Building a superpotential for the sech well, one function at a time

In the continuum in three dimensions, H = −∇² + V(r) (ħ = 1, mass ½), with V(r) = −30 sech(r). Bound the lowest level E with ℓ = 0 and with ℓ = 1 by factorizing H. Errors are relative to the binding energy.

Bounds are rounded outwards (lower ones down, upper ones up). Errors come from the printed numbers, unless stated otherwise; those marked "under" are worst cases, rounded up.

For ℓ = 0 and any φ(r), let A = d/dr − 1/r + φ. On reduced radial functions H = A†A + L, where L = V + φ′ + 2φ/r − φ², so E ≥ inf L (Barta), as A†A ≥ 0. If the solution of Au = 0 has a finite norm and energy, it gives the upper bound ⟨L⟩. Maximizing inf L is a convex problem. Of 27 candidate terms, each step adds the one that does best and can be rounded and proved in interval arithmetic, with near ties going to the shorter formula. A few of the others, picked by rank, are compared with it, using unrounded and uncertified optima. The tables give each step's bounds, L at a few radii, and the time to round and prove the lower bound. Errors are measured from the middle of the node count's interval.

1. Alone, r/(4 + r²) leaves an error of 0.71%. Using r e^(−0.25r²) instead would make it 1.5 times as large, and using r/√(1 + r²) instead would make it 3.5 times as large. With φ = 13.6r/(4 + r²), L = 40.8/(4 + r²) − 30 sech(r) − 212.16r²/(4 + r²)² ≥ −19.98, tightest at r ≈ 0.67. Here u = r (4 + r²)^(−6.8).
2. Adding r/√(4 + r²) removes 88% of the error. That gain would be 79% as large with r e^(−r²), under 1% with 1/√r and under 1% with a constant. With φ = 8.4r/(4 + r²) + 2.5625r/√(4 + r²), L = 7.6875/√(4 + r²) + 25.2/(4 + r²) − 6.56640625r²/(4 + r²) − 45.6125r²/(4 + r²)^(3/2) − 30 sech(r) − 87.36r²/(4 + r²)² ≥ −19.857, tightest at r ≈ 0 and 0.88. Here u = r (4 + r²)^(−4.2) exp(−2.5625√(4 + r²)).
3. Adding r/√(1 + r²) removes 89% of the error. That gain would be 97% as large with r e^(−r²), 47% with e^(−0.5r) and 29% with 1/r. With φ = 5.6r/(4 + r²) + 3.33r/√(4 + r²) + 0.3231r/√(1 + r²), φ′ = −5.6(2 + r)(r − 2)/(4 + r²)² + 13.32/(4 + r²)^(3/2) + 0.3231/(1 + r²)^(3/2) and L ≥ −19.8419, tightest at r ≈ 0.47 and 1.1.
4. Adding r e^(−r²) removes 96% of the error. That gain would be 91% as large with r/(1 + r²). With φ = 5.057r/(4 + r²) + 3.817r/√(4 + r²) + 0.12206r/√(1 + r²) + 0.091974r e^(−r²), φ′ = −5.057(2 + r)(r − 2)/(4 + r²)² + 15.268/(4 + r²)^(3/2) + 0.12206/(1 + r²)^(3/2) + 0.091974(1 − 2r²)e^(−r²) and L ≥ −19.840174, tightest at r ≈ 0.43 and 0.94.

A validated node count gives −19.8400965 < E < −19.8400964.
step | lower | error | upper | error | L(0.1) | L(0.36) | L(0.62) | L(0.96) | L(2) | time
1 | −19.98 | 0.71% | −19.8308 | 0.047% | −19.81 | −19.89 | −19.97 | −19.82 | −16.13 | 10 ms
2 | −19.857 | 0.085% | −19.83990 | 0.00099% | −19.855 | −19.845 | −19.846 | −19.854 | −18.913 | 30 ms
3 | −19.8419 | 0.0091% | −19.8400929 | 0.000018% | −19.8364 | −19.8412 | −19.8410 | −19.8407 | −19.664 | 60 ms
4 | −19.840174 | 0.00039% | −19.84009647 | under 4×10⁻⁷% | −19.839727 | −19.840151 | −19.840100 | −19.840170 | −19.83667 | 0.1 s

Refitting without one term multiplies the final unrounded error by 1000 (r/(4 + r²)), 160 (r/√(4 + r²)), 28 (r/√(1 + r²)) and 22 (r e^(−r²)). At step 4 the dual optimum (uncertified), the lowest-energy distribution that these terms can't rule out, puts probabilities 0.572, 0.410 and 0.018 at r ≈ 0.433, 0.935 and 1.69. Its ⟨r⟩ ≈ 0.661 and ⟨V⟩ ≈ −24.2 compare with the true 0.656 and −24.2.

For ℓ = 1, L = V + φ′ + 4φ/r − φ².

1. Alone, r/(4 + r²) leaves an error of 1.4%. Using r e^(−0.25r²) instead would make it 2.0 times as large, and using r/√(1 + r²) instead would make it 2.5 times as large. With φ = 13r/(4 + r²), L = 65/(4 + r²) − 30 sech(r) − 195r²/(4 + r²)² ≥ −14.25, tightest at r ≈ 0.94. Here u = r² (4 + r²)^(−13/2).
2. Adding r/√(4 + r²) removes 83% of the error. That gain would be 67% as large with r e^(−r²). With φ = 8.3r/(4 + r²) + 2.22r/√(4 + r²), L = 11.1/√(4 + r²) + 41.5/(4 + r²) − 4.9284r²/(4 + r²) − 39.072r²/(4 + r²)^(3/2) − 30 sech(r) − 85.49r²/(4 + r²)² ≥ −14.083, tightest at r ≈ 1.1. Here u = r² (4 + r²)^(−4.15) exp(−2.22√(4 + r²)).
3. Adding r/√(1 + r²) removes 92% of the error. That gain would be 98% as large with r e^(−r²). With φ = 5.4r/(4 + r²) + 2.89r/√(4 + r²) + 0.4018r/√(1 + r²), φ′ = −5.4(2 + r)(r − 2)/(4 + r²)² + 11.56/(4 + r²)^(3/2) + 0.4018/(1 + r²)^(3/2) and L ≥ −14.051, tightest at r ≈ 0.68 and 1.4.

A validated node count gives −14.0483482 < E < −14.0483481.
step | lower | error | upper | error | L(0.3) | L(0.6) | L(0.91) | L(1.3) | L(2) | time
1 | −14.25 | 1.4% | −14.030 | 0.13% | −13.86 | −14.09 | −14.25 | −13.98 | −12.04 | 10 ms
2 | −14.083 | 0.25% | −14.04785 | 0.0035% | −14.057 | −14.043 | −14.069 | −14.066 | −13.576 | 40 ms
3 | −14.051 | 0.019% | −14.0483444 | 0.000027% | −14.0334 | −14.0503 | −14.0491 | −14.0506 | −14.0058 | 60 ms

These factorizations alone put the excitation energy between 5.7890 and 5.7919.